The size of the ground state of a two-Yukawa nucleon–nucleon potential, from energies alone

In the continuum in three dimensions, H = −41.5∇² + V(r), in MeV and fm, with V(r) = (1200e^(−3r) − 620e^(−1.5r))/r. Without its wavefunction, bound the ground state's kinetic energy ⟨T⟩, ⟨r²⟩, ⟨1/r⟩, the probability P of r < 2.5, and the polarizability α, defined by the second-order shift −½αF² under a potential Fz. Each gap is relative to the middle of its interval.

Bounds are rounded outwards (lower ones down, upper ones up), and the least transition energy Δ is rounded down. Gaps and other percentages come from the printed numbers.

Validated node counts give −6.67377 < E < −6.67376 for the ground state, and find no p level below the threshold 0. So every dipole transition costs at least Δ = 6.67376. The Thomas–Reiche–Kuhn sum Σ(Eₙ − E)|⟨n|z|0⟩|² = 41.5 then gives ⟨r²⟩ ≤ 124.5/Δ ≤ 18.656 and ⟨T⟩ ≥ 3Δ/4 ≥ 5.0053 (Bertlmann–Martin).

For any f, the ground-state energy E(δ) of H + δf is concave in δ, with slope ⟨f⟩ at 0. So ⟨f⟩ lies between (E(δ) − E)/δ and (E − E(−δ))/δ, which need only lower bounds on E(±δ) and the upper bound on E. A numerical wavefunction was used to choose the size of δ, but any δ gives valid bounds.

For f = T, which changes the mass:
δ | E(δ) above | lower | E(−δ) above | upper | gap
0.05 | −5.7640 | 18.1 | −7.6761 | 20.1 | 10%
0.01 | −6.48463 | 18.91 | −6.86660 | 19.29 | 2.0%
0.002 | −6.63565 | 19.055 | −6.71204 | 19.140 | 0.45%

For f = r², H − δf is unbounded below, which gives no upper bound:
δ | E(δ) above | lower
0.1 | −6.0366 | 6.37
0.02 | −6.53778 | 6.79
0.004 | −6.64606 | 6.925

For f = 1/r:
δ | E(δ) above | lower | E(−δ) above | upper | gap
1 | −6.06742 | 0.6063 | −7.28765 | 0.6139 | 1.2%
0.2 | −6.55189 | 0.6093 | −6.79595 | 0.6110 | 0.28%
0.04 | −6.64937 | 0.60975 | −6.69818 | 0.61050 | 0.12%

For P, f is 1 inside r = 2.5 and 0 outside:
δ | E(δ) above | lower | E(−δ) above | upper | gap
1 | −6.0136 | 0.660 | −7.3502 | 0.677 | 2.5%
0.2 | −6.54039 | 0.6668 | −6.80780 | 0.6702 | 0.51%
0.04 | −6.64704 | 0.6680 | −6.70052 | 0.6690 | 0.15%

From ⟨T⟩ ≤ 19.14, Heisenberg's inequality gives ⟨r²⟩ ≥ 93.375/⟨T⟩ ≥ 4.8785, and its Coulomb version gives ⟨1/r⟩ ≤ √(⟨T⟩/41.5) ≤ 0.67913. The first is exact for a Gaussian and the second for an exponential. At the uncertified true values, ⟨T⟩ ≈ 19.098, ⟨r²⟩ ≈ 6.9628 and ⟨1/r⟩ ≈ 0.61016, these two inequalities miss by 30% and 11%, while the sum rule misses ⟨r²⟩ by 168% and ⟨T⟩ by 74%.

Altogether 6.925 ≤ ⟨r²⟩ ≤ 18.656. Since α = 2Σ|⟨n|z|0⟩|²/(Eₙ − E), Cauchy–Schwarz with the sum rule gives α ≥ ⟨r²⟩²/186.75 ≥ 0.2 (Kirkwood), and replacing each denominator by Δ gives α ≤ 2⟨r²⟩/(3Δ) ≤ 1.9.

The same steps for other parameters, each with its own small δ:
- V = (1200e^(−3r) − 750e^(−1.5r))/r has Δ = 28.25 and 21.18 ≤ ⟨T⟩ ≤ 43.2, so 2.161 ≤ ⟨r²⟩ ≤ 4.408, which miss the uncertified 2.5575 by 16% and 72%. Concavity gives ⟨r²⟩ ≥ 2.549, so 0.0347 ≤ α ≤ 0.105.
- V = (1400e^(−3r) − 620e^(−1.5r))/r has Δ = 2.5162 and 1.887 ≤ ⟨T⟩ ≤ 11.17, so 8.359 ≤ ⟨r²⟩ ≤ 49.48, which miss the uncertified 14.668 by 43% and 237%. Concavity gives ⟨r²⟩ ≥ 14.55, so 1.13 ≤ α ≤ 13.2.
- V = (1400e^(−3r) − 750e^(−1.5r))/r has Δ = 15.039 and 11.27 ≤ ⟨T⟩ ≤ 29.15, so 3.203 ≤ ⟨r²⟩ ≤ 8.279, which miss the uncertified 4.0870 by 22% and 103%. Concavity gives ⟨r²⟩ ≥ 4.066, so 0.0885 ≤ α ≤ 0.368.